Frustrating spins 2 and 5/2 on a 5-site fragment of the triangular lattice

Sites 1, 3, 4 have spin s = 5/2; sites 2, 5 have spin s = 2. H = Σ J Sᵢ·Sⱼ over 6 bonds:
J = 2 on 1–2, 2–4, 3–5
J = 1 on 1–3, 3–4
J = x on 2–3
As x rises from 0, bound the first point x* at which the ground state's total spin changes.

Bounds are rounded outwards (lower ones down, upper ones up), and the intercepts and slopes of the states' lines are rounded up. Percentages come from the printed bounds.

Write H = A + xB. For x ≤ 0, Lieb–Mattis applies to the sublattices {1,4,5} and {2,3}, of spins 2×5/2 + 2 = 7 and 2 + 5/2 = 9/2, so S = 5/2. Let E be the lowest energy with S = 5/2, and F that of the other 11 sectors. Certified diagonalization (<0.1 s) gives, at x = 0:
S | multiplets | energy ≥ | slope ⟨B⟩ ≤
1/2 | 38 | −40.654 | 4.203
3/2 | 70 | −45.314 | 4.341
5/2 | 90 | −49.717 | 4.643
7/2 | 95 | −44.907 | 4.664
9/2 | 88 | −38.734 | 4.699
11/2 | 73 | −31.206 | 4.737
The 6 sectors left out have energy ≥ −22.332.

Split B into solvable pieces:
  S₂·S₃ ≥ −2×(5/2 + 1) = −7
So B ≥ −7. By Weyl, F ≥ −45.314 − 7x while E's state at x = 0 gives E ≤ −49.716 + 4.643x, so x* ≥ 4.402/11.643 ≥ 0.378.

E and F are concave, so they lie above their chords and below their states' lines ⟨A⟩ + x⟨B⟩. The spin holds while one of E's lines is under F's chords, and has changed once one of F's lines is under E's chords. A coarse scan first finds the spin changed at x = 3, so start there.
x = 3: E ≥ −42.159 with line −34.819 − 2.446x, and F ≥ −43.268 (S = 7/2) with line −32.76 − 3.502x.
  −49.716 + 4.643x minus F's chord is −4.402 at 0 and 7.481 at 3, so x* ≥ 3×4.402/11.883 ≥ 1.11.
  −32.76 − 3.502x minus E's chord is 16.957 at 0 and −1.107 at 3, so x* ≤ 3×16.957/18.064 ≤ 2.82.
x = 2: E ≥ −41.811 with line −46.035 + 2.113x, and F ≥ −40.862 (S = 7/2) with line −38.043 − 1.409x.
  [0, 2] is safe: at worst, where two of E's lines meet at 3.681/2.53, −42.960 < −42.076.
  −46.035 + 2.113x minus F's chord is −0.947 at 2 and 3.572 at 3, so x* ≥ 2 + 1×0.947/4.519 ≥ 2.20.
  −32.76 − 3.502x minus E's chord is 2.047 at 2 and −1.107 at 3, so x* ≤ 2 + 1×2.047/3.154 ≤ 2.65.
x = 2.5: E ≥ −41.38 with line −40.213 − 0.466x, and F ≥ −41.798 (S = 7/2) with line −35.853 − 2.377x.
  −46.035 + 2.113x minus F's chord is −0.947 at 2 and 1.0455 at 2.5, so x* ≥ 2 + 0.5×0.947/1.9925 ≥ 2.23.
  −35.853 − 2.377x minus E's chord is 1.204 at 2 and −0.4155 at 2.5, so x* ≤ 2 + 0.5×1.204/1.6195 ≤ 2.38.
x = 2.3: E ≥ −41.394 with line −42.797 + 0.611x, and F ≥ −41.365 (S = 7/2) with line −36.858 − 1.959x.
  [2, 2.3] is safe: at worst, at 2.3, −41.391 < −41.365.
  −42.797 + 0.611x minus F's chord is −0.0267 at 2.3 and 0.5285 at 2.5, so x* ≥ 2.3 + 0.2×0.0267/0.5552 ≥ 2.3096.
  −36.858 − 1.959x minus E's chord is 0.0303 at 2.3 and −0.3755 at 2.5, so x* ≤ 2.3 + 0.2×0.0303/0.4058 ≤ 2.3150.

So 2.3096 ≤ x* ≤ 2.3150. The width is 0.23% of the lower end, and Weyl's bound reached 16% of that end. To first order in x, S = 3/2 would cross at (−45.314 + 49.717)/(4.643 − 4.341) ≈ 14.6. Classical spins start to cant near 1.54. Further diagonalization finds a ground state with S = 7/2 at x = 2.32, 3, 5 and 10.